Cutting a benzenoid C₃₄H₂₀ hydrocarbon of eight rings into fragments: lower bounds in the Hubbard model

The molecule is C₃₄H₂₀, with the SMILES c1ccc2c(c1)ccc1c2c2ccccc2c2c3ccc4ccccc4c3c3ccccc3c12. Its 34 carbons, numbered in that order, have one π orbital each, and the 41 bonds are 1–2–3–4–5–6, 7–8–…–34, 1–6, 4–10, 5–7, 9–34, 11–16, 17–34, 18–27, 21–26 and 28–33. The Hamiltonian is H = −t Σ hᵢⱼ + U Σ nᵢ↑nᵢ↓, where hᵢⱼ = Σσ (c†ᵢσ cⱼσ + h.c.) hops along a bond. Here t = 1 and U = 12, so energies are in units of t.

We bound E₀, the lowest energy of this finite lattice model with 34 π electrons, using interacting pieces of at most six atoms.

Bounds are rounded outwards (lower ones down, upper ones up). Gaps and percentages come from the printed numbers.

From above, the best determinant found, which breaks spin symmetry with |n↑ − n↓| up to 0.97, gives −6.762 and a matrix-product state of bond dimension 300 gives E₀ ≤ −8.774, with a hopping energy of −17.2. For a lower bound, put xᵢ = nᵢ − 1 and qᵢ = xᵢ²/2. Since Σxᵢ = 0, the on-site terms equal 12Σqᵢ. If H is cut into pieces, E₀ is at least the sum of their lowest eigenvalues, each taken over all electron numbers N and spins S (Anderson's bound).

Start with the stars (an atom and its neighbours). Each term is shared equally among those of the 34 pieces that contain it. Like pieces share a row.

piece | how many | N, S | energy ≥
−(1/2)(h₁₂ + h₂₃) + 4(q₁ + q₂ + q₃) | 8 | 3, 1/2 | −0.3539
−(1/2)(h₁₆ + h₅₆) + 4(q₁ + q₆) + 3q₅ | 12 | 3, 1/2 | −0.3773
−(1/2)(h₃₄ + h₄₅ + h₄,₁₀) + 4q₃ + 3(q₄ + q₅ + q₁₀) | 8 | 4, 1 | −0.5769
−(1/2)(h₄₅ + h₅₆ + h₅₇) + 3(q₄ + q₅) + 4(q₆ + q₇) | 2 | 4, 1 | −0.5516
−(1/2)(h₄,₁₀ + h₉,₁₀ + h₁₀,₁₁) + 3(q₄ + q₉ + q₁₀ + q₁₁) | 4 | 4, 1 | −0.6017

So E₀ ≥ −8×0.3539 − 12×0.3773 − 8×0.5769 − 2×0.5516 − 4×0.6017 = −15.4840. The pieces' ground states disagree: ⟨h₃₄⟩ is 0.61 in {3, 4, 5, 10} but 0.79 in {2, 3, 4} (the symmetry-averaged trial state has 0.41), and ⟨q₁₇⟩ is 0.029 in {9, 17, 33, 34} but 0.076 in {16, 17, 18, 34} (the trial state has 0.023). Moving a little of a term to the piece where it contributes the higher energy raises the sum.

The next table tunes the shares, then adds a free-electron piece that spans the whole graph (its minimum is −Σ|one-electron levels|), and then lets overlapping pieces trade terms Sᵢ·Sⱼ, xᵢxⱼ and longer hops that cancel in the sum.

pieces | how many | atoms in each | equal | tuned | free piece | trades | gap/hopping energy | seconds
bonds | 41 | 2 | −29.33 | −28.88 | −28.11 | −28.11 | 112% | 3.9
stars | 34 | 3–4 | −15.49 | −11.19 | −11.19 | −11.14 | 14% | 12
connected triples | 62 | 3 | −17.48 | −13.88 | −13.88 | −13.81 | 29% | 22
hexagons | 8 | 6 | −13.14 | −12.87 | −12.87 | −12.87 | 24% | 11
connected sets of four | 112 | 4 | −16.71 | −10.71 | −10.71 | −10.39 | 9.4% | 190
bonds with all their neighbours | 41 | 4–6 | −14.47 | −10.11 | −10.11 | −9.80 | 6.0% | 110

For the bonds with all their neighbours, the three steps remove 77%, 0% and 5% of the equal shares' gap. The stars end above the hexagons, although the latter have up to six atoms.

Here is a whole certificate on the stars, with the shares from the column “tuned” rounded. Copies are images under the twofold symmetry of H. A piece's slack is its mean in the symmetry-averaged trial state less its bound.

piece | copies | N, S | energy ≥ | slack
−0.5h₁₂ − 0.55h₂₃ − 0.1q₁ + 10.85q₂ + 1.65q₃ | 2 | 2, 0 or 4, 0 | −0.300 | 0.051
−0.5h₁₂ − 0.55h₁₆ + 10.9q₁ − 0.1q₂ + 1.7q₆ | 2 | 2, 0 or 4, 0 | −0.297 | 0.050
−0.45h₁₆ − 0.4h₅₆ + 1.2q₁ − 0.05q₅ + 8.55q₆ | 2 | 3, 1/2 | −0.249 | 0.046
−0.45h₂₃ − 0.4h₃₄ + 1.25q₂ + 8.6q₃ − 0.05q₄ | 2 | 3, 1/2 | −0.246 | 0.045
−0.6h₃₄ − 0.5h₄₅ − 0.55h₄,₁₀ + 1.75q₃ + 11.55q₄ + 0.3q₅ + 0.55q₁₀ | 2 | 4, 1 | −0.430 | 0.109
−0.5h₄₅ − 0.6(h₅₆ + h₅₇) − 0.1q₄ + 11.8q₅ + 1.75q₆ + 1.4q₇ | 2 | 3, 1/2 or 5, 1/2 | −0.443 | 0.108
−0.45(h₄,₁₀ + h₁₀,₁₁) − 0.5h₉,₁₀ + 0.6q₄ + 0.55(q₉ + q₁₁) + 10.25q₁₀ | 2 | 4, 1 | −0.363 | 0.104
−0.4h₅₇ − 0.5h₇₈ − 0.05q₅ + 9.05q₇ + 1.35q₈ | 2 | 3, 1/2 | −0.263 | 0.046
−0.5h₇₈ − 0.45h₈₉ + 1.55q₇ + 9.25q₈ − 0.05q₉ | 2 | 3, 1/2 | −0.280 | 0.049
−0.55h₈₉ − 0.5(h₉,₁₀ + h₉,₃₄) + 1.4q₈ + 10.95q₉ + 0.6q₁₀ + 0.4q₃₄ | 2 | 4, 1 | −0.399 | 0.103
−0.5(h₉,₃₄ + h₁₇,₃₄ + h₃₃,₃₄) + 0.55(q₉ + q₃₃) + 0.65q₁₇ + 10.45q₃₄ | 2 | 4, 1 | −0.408 | 0.119
−0.55h₁₀,₁₁ − 0.6h₁₁,₁₂ − 0.5h₁₁,₁₆ + 0.6q₁₀ + 11.2q₁₁ + 1.8q₁₂ + 0.2q₁₆ | 2 | 4, 1 | −0.442 | 0.113
−0.4h₁₁,₁₂ − 0.45h₁₂,₁₃ − 0.05q₁₁ + 8.6q₁₂ + 1.25q₁₃ | 2 | 3, 1/2 | −0.246 | 0.045
−0.5(h₁₁,₁₆ + h₁₆,₁₇) − 0.6h₁₅,₁₆ + 0.3q₁₁ + 1.8q₁₅ + 11.3q₁₆ + 0.5q₁₇ | 2 | 4, 1 | −0.412 | 0.103
−0.55h₁₂,₁₃ − 0.5h₁₃,₁₄ + 1.6q₁₂ + 10.8q₁₃ − 0.05q₁₄ | 2 | 3, 1/2 | −0.298 | 0.049
−0.5h₁₃,₁₄ − 0.55h₁₄,₁₅ − 0.05q₁₃ + 10.8q₁₄ + 1.6q₁₅ | 2 | 3, 1/2 | −0.298 | 0.049
−0.45h₁₄,₁₅ − 0.4h₁₅,₁₆ + 1.25q₁₄ + 8.6q₁₅ − 0.05q₁₆ | 2 | 3, 1/2 | −0.246 | 0.045

So E₀ ≥ −2×0.300 − 2×0.297 − 2×0.249 − 2×0.246 − 2×0.430 − 2×0.443 − 2×0.363 − 2×0.263 − 2×0.280 − 2×0.399 − 2×0.408 − 2×0.442 − 2×0.246 − 2×0.412 − 2×0.298 − 2×0.298 − 2×0.246 = −11.240. The slacks of all copies add up to 2.468, which is this certificate's gap up to rounding, and 10% of that lies in the piece on {9, 17, 33, 34} and its image. The best entry in the table of all the cuts gives −9.80 ≤ E₀ ≤ −8.774.